Necessary and sufficient conditions for the well 1/(r(1 + r⁴)) to bind

In the continuum in three dimensions, H = −∇² − g v(r) (ħ = 1, mass ½), with v(r) = 1/(r(1 + r⁴)). For angular momenta ℓ = 0, 1, 2, 3, 4, 7 and 10, bound the coupling at which the first bound state appears.

Bounds and their coefficients are rounded outwards (lower bounds down, sufficient couplings up). The table of lower bounds and the errors come from the printed numbers.

With t = ln r and λ = ℓ + ½, a sector binds exactly when some w(t), which stands for √r times the radial function, has ∫(w′² + λ²w²) dt < g∫q w² dt, where q = r²v. Hölder's inequality and the sharp Sobolev inequality on the line then require g^p I(p) ≥ C(2λ)^(2p−1), with I(p) = ∫q^p dt and C = p^p Γ(p)²/((p − 1)^(p−1) Γ(2p)) (Glaser–Martin–Grosse–Thirring). p = 1 is Bargmann's condition.

I(1) = ∫ 1/(1 + r⁴) dr ≈ 1.11072, so g ≥ 1.8006λ
I(5/4) = ∫ r^(1/4)/(1 + r⁴)^(5/4) dr ≈ 0.822273, so g ≥ 3.0154λ^(6/5)
I(3/2) = ∫ √r/(1 + r⁴)^(3/2) dr ≈ 0.629732, so g ≥ 3.4759λ^(4/3)
I(2) = ∫ r/(1 + r⁴)² dr = π/8 ≈ 0.392699, so g ≥ 3.6852λ^(3/2)
I(3) = ∫ r²/(1 + r⁴)³ dr ≈ 0.173550, so g ≥ 3.4618λ^(5/3)
I(4) = ∫ r³/(1 + r⁴)⁴ dr = 1/12 ≈ 0.0833333, so g ≥ 3.1936λ^(7/4)
I(6) = ∫ r⁵/(1 + r⁴)⁶ dr = 7π/1024 ≈ 0.0214757, so g ≥ 2.8299λ^(11/6)
p → ∞ is Hardy's bound. q peaks at r ≈ 0.760, where dq/dr = −(3r⁴ − 1)/(1 + r⁴)² vanishes, and q ≤ 0.56988 gives g ≥ 1.7547λ².

The resulting lower bounds on g are:
ℓ | p = 1 | 5/4 | 3/2 | 2 | 3 | 4 | 6 | ∞
0 | 0.900 | 1.312 | 1.379 | 1.302 | 1.09 | 0.949 | 0.794 | 0.438
1 | 2.70 | 4.90 | 5.96 | 6.77 | 6.80 | 6.49 | 5.95 | 3.94
2 | 4.50 | 9.05 | 11.7 | 14.5 | 15.94 | 15.87 | 15.18 | 10.9
3 | 6.30 | 13.5 | 18.4 | 24.1 | 27.93 | 28.60 | 28.13 | 21.4
4 | 8.10 | 18.3 | 25.8 | 35.1 | 42.4 | 44.40 | 44.59 | 35.5
7 | 13.5 | 33.8 | 51.0 | 75.6 | 99.4 | 108.5 | 113.77 | 98.7
10 | 18.9 | 50.6 | 79.9 | 125 | 174 | 195 | 210.8 | 193

As v never rises, the s wave also needs √g ∫√v dr ≥ π/2 (Calogero–Cohn), and ∫√v dr ≈ 2.51893 gives g ≥ 0.38.

Any trial w gives a sufficient coupling, the left side's integral over the right's. Calogero's has a kink at r = R, and the Sobolev optimizers are smooth.
ℓ = 0: √min(r/R, R/r) with R = 0.65 gives 1/0.61420, or 1.63. √sech(ln(r/0.59)) gives (3π/8)/0.843059, or 1.3975.
ℓ = 1: min(r/R, R/r)^(3/2) with R = 0.71 gives 3/0.31562, or 9.51. sech(3 ln(r/0.67)/2) gives 4/0.569879, or 7.020.
ℓ = 2: min(r/R, R/r)^(5/2) with R = 0.73 gives 5/0.20869, or 24.0. sech²(5 ln(r/0.69)/4) gives 8/0.496736, or 16.106.
ℓ = 3: min(r/R, R/r)^(7/2) with R = 0.74 gives 7/0.15475, or 45.3. sech³(7 ln(r/0.7)/6) gives (64/5)/0.445285, or 28.746.
ℓ = 4: min(r/R, R/r)^(9/2) with R = 0.74 gives 9/0.12255, or 73.5. sech⁵(9 ln(r/0.7)/10) gives (1536/77)/0.442363, or 45.10.
ℓ = 7: min(r/R, R/r)^(15/2) with R = 0.76 gives 15/0.075018, or 200. sech⁸(15 ln(r/0.72)/16) gives (98304/2431)/0.352201, or 114.82.
ℓ = 10: min(r/R, R/r)^(21/2) with R = 0.76 gives 21/0.053914, or 390. sech⁸(21 ln(r/0.74)/16) gives (688128/12155)/0.262333, or 215.81.

A validated node count gives the true thresholds, and relative errors are measured from the middle of its interval. The table has them for the better upper bound and for the best finite p above. Its last columns share out the latter's loss, unless that is negligible, between the two inequalities, in the true state (uncertified).
ℓ | between | upper bound's error | p | its error | Hölder's share | Sobolev's
0 | 1.39428 and 1.39429 | 0.23% | 3/2 | 1.1% | 83% | 17%
1 | 6.9470 and 6.9471 | 1.1% | 3 | 2.1% | 66% | 34%
2 | 16.0643 and 16.0644 | 0.26% | 3 | 0.77% | 75% | 25%
3 | 28.7117 and 28.7118 | 0.12% | 4 | 0.39% | 76% | 24%
4 | 44.878 and 44.879 | 0.49% | 6 | 0.64% | 61% | 39%
7 | 114.464 and 114.465 | 0.31% | 6 | 0.61% | 62% | 38%
10 | 215.652 and 215.653 | 0.073% | 6 | 2.3% | 57% | 43%